Ground-state bootstrap of two planar rotors with antiferromagnetic coupling

The angles φⱼ have period 2π, and nⱼ = −i ∂/∂φⱼ has no cut-off. H = n₁² + n₂² + V, with
  V = −6 cos φ₁ + 3 cos(φ₁ − φ₂).
Bound the ground energy E₀ on both sides.

Bounds, including derived ones, are rounded outwards (lower ones down, upper ones up). Gaps and growth factors come from the printed numbers.

The ground state is invariant under (φ₁, φ₂) → (−φ₁, −φ₂). For an angle θ, write i[H, θ] = 2κm with [θ, m] = i, and V′ = i[m, V]. The stationarity of m sin tθ is the recursion 2κt⟨m cos tθ m⟩ = ⟨V′ sin tθ⟩ − ½κt³⟨cos tθ⟩. For instance, at t = 1:
  θ = φ₁: κ = 1, m = n₁, V′ = 6 sin φ₁ − 3 sin(φ₁ − φ₂)
    ⟨m cos θ m⟩ = 1.5 − 0.25⟨cos φ₁⟩ − 0.75⟨cos φ₂⟩ − 1.5⟨cos 2φ₁⟩ + 0.75⟨cos(2φ₁ − φ₂)⟩
  θ = φ₁ − φ₂: κ = 2, m = 0.5n₁ − 0.5n₂, V′ = 3 sin φ₁ − 3 sin(φ₁ − φ₂)
    ⟨m cos θ m⟩ = −0.375 + 0.375⟨cos φ₂⟩ − 0.25⟨cos(φ₁ − φ₂)⟩ − 0.375⟨cos(2φ₁ − φ₂)⟩ + 0.375⟨cos(2φ₁ − 2φ₂)⟩

For a real periodic F, H is the local energy ε = (H exp F)/exp F plus a positive form in the operators ∂ⱼ − ∂ⱼF. Take
  F = 1.3 cos φ₁ − 0.6 cos(φ₁ − φ₂)
  ∂₁F = −1.3 sin φ₁ + 0.6 sin(φ₁ − φ₂)
  ∂₂F = −0.6 sin(φ₁ − φ₂)
  ε = −1.205 − 4.7 cos φ₁ + 0.78 cos φ₂ + 0.845 cos 2φ₁ + 1.8 cos(φ₁ − φ₂) − 0.78 cos(2φ₁ − φ₂) + 0.36 cos(2φ₁ − 2φ₂)
A sum of squares proves ε ≥ −6.68, so E₀ ≥ −6.68. With more harmonics,
  F = 1.96 cos φ₁ − 0.53 cos φ₂ − 0.11 cos 2φ₁ − 0.57 cos(φ₁ − φ₂) + 0.02 cos(2φ₁ − φ₂) − 0.03 cos(2φ₁ − 2φ₂)
  ε = −2.41495 − 3.8767 cos φ₁ + 0.5996 cos φ₂ + 1.4914 cos 2φ₁ − 0.1254 cos(φ₁ + φ₂) + 1.7132 cos(φ₁ − φ₂) + 0.12725 cos 2φ₂ − 0.4312 cos 3φ₁ − 1.049 cos(2φ₁ − φ₂) + 0.4197 cos(φ₁ − 2φ₂) + 0.0242 cos 4φ₁ + 0.2038 cos(3φ₁ − φ₂) + 0.0743 cos(2φ₁ − 2φ₂) − 0.0088 cos(4φ₁ − φ₂) − 0.1518 cos(3φ₁ − 2φ₂) + 0.0318 cos(2φ₁ − 3φ₂) + 0.0142 cos(4φ₁ − 2φ₂) + 0.0684 cos(3φ₁ − 3φ₂) − 0.0036 cos(4φ₁ − 3φ₂) + 0.0036 cos(4φ₁ − 4φ₂)
Now ε ≥ −6.16, so E₀ ≥ −6.16.

At level L, an operator O combines products of up to L of V's exponentials, and of up to L − 1 with one nⱼ. Every state has ⟨O†O⟩ ≥ 0, and the ground state is stationary and has ⟨O†[H, O]⟩ ≥ 0 too. The least and greatest ⟨H⟩ that they allow bound E₀, by exactly checked semidefinite duals. The gap is from the lower bound to the best trial energy, relative to the zero-point energy, E₀ − min V ≈ 3.03.

L | operators | lower, from ⟨O†O⟩ alone | lower | upper | gap | seconds
1 | 7 | −6.26 | −6.21 | none | 0.079 | 0.1
2 | 23 | −5.991 | −5.9775 | −5.11 | 0.0021 | 0.3
3 | 51 | −5.9753 | −5.97128 | −5.913 | 7.5×10⁻⁵ | 2
4 | 91 | −5.9726 | −5.9710620 | −5.953 | 3.1×10⁻⁶ | 13

Trial states give E₀ ≤ −5.86 (a product state) and E₀ ≤ −5.9710526 (all |nⱼ| ≤ 15). With constraints left out at level 2:

restriction | lower | distance from the best trial energy grows by
only multiples of one term's angle | −5.9804 | ×1.4
⟨O†[H, O]⟩ ≥ 0 only at level 1, stationarity kept | −5.990 | ×2.9
no product of two exponentials | −6.000 | ×4.5
no new operator uses φ₁ | −6.050 | ×12
no new operator uses φ₁ − φ₂ | −6.09 | ×18

The constraints bound other means too. The last two columns are uncertified.

mean of | certified at level 2, with ⟨H⟩ ≤ the trial energy | an optimum of ⟨O†O⟩ ≥ 0 at level 1 | product state
cos(φ₁ − φ₂) | [−0.738, −0.725] | −0.74 | −0.68
cos φ₁ | [0.8636, 0.8660] | 0.86 | 0.88
n₁² | [0.9342, 0.9424] | 0.79 | 0.96
n₁n₂ | [−0.1943, −0.1849] | −0.13 | 0 within 10⁻⁴
n₂² | [0.459, 0.495] | 0.37 | 0.50

O = −sin φ₁ − 0.8 sin(φ₁ − φ₂) has zero mean, ⟨O[H, O]⟩ ≤ 0.591 and ⟨O²⟩ ≥ 0.264, so E₁ − E₀ ≤ 2.239 (diagonalization gives 1.675). The harmonic approximation min V + ½Σω, with min V ≈ −9 and ω ≈ 1.87, 4.53, gives −5.8, which is provably too high.